Ground-state bootstrap of a Kerr oscillator with four-photon driving

A bosonic mode a has, with no cut-off on the number of quanta,
  H = a†²a² − 2a†a − 0.25(a†⁴ + a⁴).
Bound its lowest eigenvalue E₀ on both sides.

Bounds, including derived ones, are rounded outwards (lower ones down, upper ones up). Widths, growth factors and percentages come from the printed numbers, and keep two significant digits.

H conserves a†a modulo 4. Means are taken in a ground state, averaged over all phase rotations that fix H and complex conjugation, so they are real. The equation of motion is
  [a, H] = −a†³ + 2a†a² − 2a
For y(m, n) = ⟨a†ᵐaⁿ⟩, stationarity is the recursion
  n y(m + 3, n − 1) + 2(m − n) y(m + 1, n + 1) − m y(m − 1, n + 3) + 1.5n(n − 1) y(m + 2, n − 2) + (m − n)(m + n − 3) y(m, n) − 1.5m(m − 1) y(m − 2, n + 2) + n(n − 2)(n − 1) y(m + 1, n − 3) − m(m − 2)(m − 1) y(m − 3, n + 1) + 0.25n(n − 3)(n − 2)(n − 1) y(m, n − 4) − 0.25m(m − 3)(m − 2)(m − 1) y(m − 4, n) = 0
Some of its first cases, as ⟨[O, H]⟩ = 0, are
  O = a⁴: 8⟨a†a⁵⟩ − 4⟨a†³a³⟩ + 4⟨a⁴⟩ − 18⟨a†²a²⟩ − 24⟨a†a⟩ − 6 = 0
  O = a†a⁵: ⟨a⁸⟩ + 8⟨a†²a⁶⟩ − 5⟨a†⁴a⁴⟩ + 12⟨a†a⁵⟩ − 30⟨a†³a³⟩ − 60⟨a†²a²⟩ − 30⟨a†a⟩ = 0
No operator lowers the ground energy, so ⟨O†[H, O]⟩ ≥ 0:
  O = a: ⟨a⁴⟩ − 2⟨a†²a²⟩ + 2⟨a†a⟩ ≥ 0
  O = a†: −⟨a⁴⟩ + 2⟨a†²a²⟩ + 2⟨a†a⟩ − 2 ≥ 0
  O = a†a: 4⟨a⁴⟩ ≥ 0
  O = a²: 2⟨a†a⁵⟩ − 4⟨a†³a³⟩ + 3⟨a⁴⟩ + 2⟨a†²a²⟩ ≥ 0
  O = a†²: −2⟨a†a⁵⟩ + 4⟨a†³a³⟩ − 7⟨a⁴⟩ + 22⟨a†²a²⟩ + 16⟨a†a⟩ − 4 ≥ 0

A product of two consecutive integers is nonnegative, so it may be subtracted:
  H − 0.0024(a†a − 1)(a†a − 2) − 0.0083(a†a − 2)(a†a − 3) − 0.43(a†a − 3)(a†a − 4) = −0.25(a†⁴ + a⁴) + 0.5593a†²a² + 0.618a†a − 5.2146
This equals −5.5236 + v†Gv, where the positive pivots of G's Gaussian elimination show that it is a sum of squares:
  v = (a², a†²), G = [0.4048, −0.25; −0.25, 0.1545], pivots ≈ 0.40, 1.0×10⁻⁴
So E₀ ≥ −5.5236. With squares only, the optimum has ⟨(a†a − 3)(a†a − 4)⟩ = −0.25, which no whole number of quanta allows. Imposing (a†a − 1)(a†a − 2) ≥ 0, (a†a − 2)(a†a − 3) ≥ 0 and (a†a − 3)(a†a − 4) ≥ 0, chosen near the mean number of quanta that diagonalization gives, closes 4.5% of its distance from the best upper bound found below.

By themselves, squares O†O with O above degree 2 add nothing, since their leading terms can't cancel. They count in the rows that impose both ⟨O†O⟩ ≥ 0 and ⟨O†[H, O]⟩ ≥ 0, which do not use the products. The table has the least and greatest ⟨H⟩ that the constraints allow, for all O up to a degree, from exactly checked semidefinite duals. The width between them is relative to 1.38, the best upper bound's gain over the best coherent state, whose energy is about −2.

constraints | free moments | lower | upper | width | seconds
squares only | 3 | −5.61 | none | — | 0.03
squares and such products | 3 | −5.51 | none | — | 0.04
both, degree 2 | 4 | −5.61 | −0.49 | 3.7 | 0.06
both, degree 3 | 6 | −4.94 | −1.06 | 2.8 | 0.08
both, degree 4 | 7 | −3.410 | −1.22 | 1.6 | 0.1
both, degree 5 | 9 | −3.3783 | −2.95 | 0.31 | 0.1
both, degree 6 | 10 | −3.37694700 | −3.07 | 0.22 | 0.2
both, degree 7 | 12 | −3.37694700 | −3.37694675 | 1.8×10⁻⁷ | 0.3

A trial state with 70 oscillator states gives E₀ ≤ −3.37694699. With constraints left out at degree 6, each bound's distance from the opposite end of the best interval, [−3.37694700, −3.37694699], grows by the factor in brackets:

restriction | lower | upper
O above degree 2 only annihilates | −4.95 (×1.6×10⁸) | −0.56 (×9.2)
O above degree 2 has at most one creation operator | −4.54 (×1.2×10⁸) | −0.96 (×7.9)
⟨O†[H, O]⟩ ≥ 0 only to degree 5, stationarity kept | −3.37694700 (×1.0) | −3.01 (×1.2)
⟨O†O⟩ only to degree 5 | −3.3769486 (×160) | −2.98 (×1.3)

With ⟨H⟩ at most the trial state's energy, the constraints bound other means, beside uncertified values.

mean of | certified at degree 6 | an optimum with squares only
a†a | [2.36498, 2.36500] | 3.51
a†²a² | [4.80865, 4.80867] | 8.81

The best coherent state, rounded to a = 1.4, gives E₀ ≤ −1.999. On the Fock states |2⟩, |6⟩, |10⟩, |14⟩,
  H = [−2, −1.5√10, 0, 0; −1.5√10, 18, −3√35, 0; 0, −3√35, 70, −0.5√6006; 0, 0, −0.5√6006, 154],
and the vector (1, 0.29, 0.08, 0.02) gives E₀ ≤ −3.3690. The ratio ⟨a†²a²⟩/⟨a†a⟩² is in [0.8597, 0.8598], so the number distribution is narrower than Poisson's.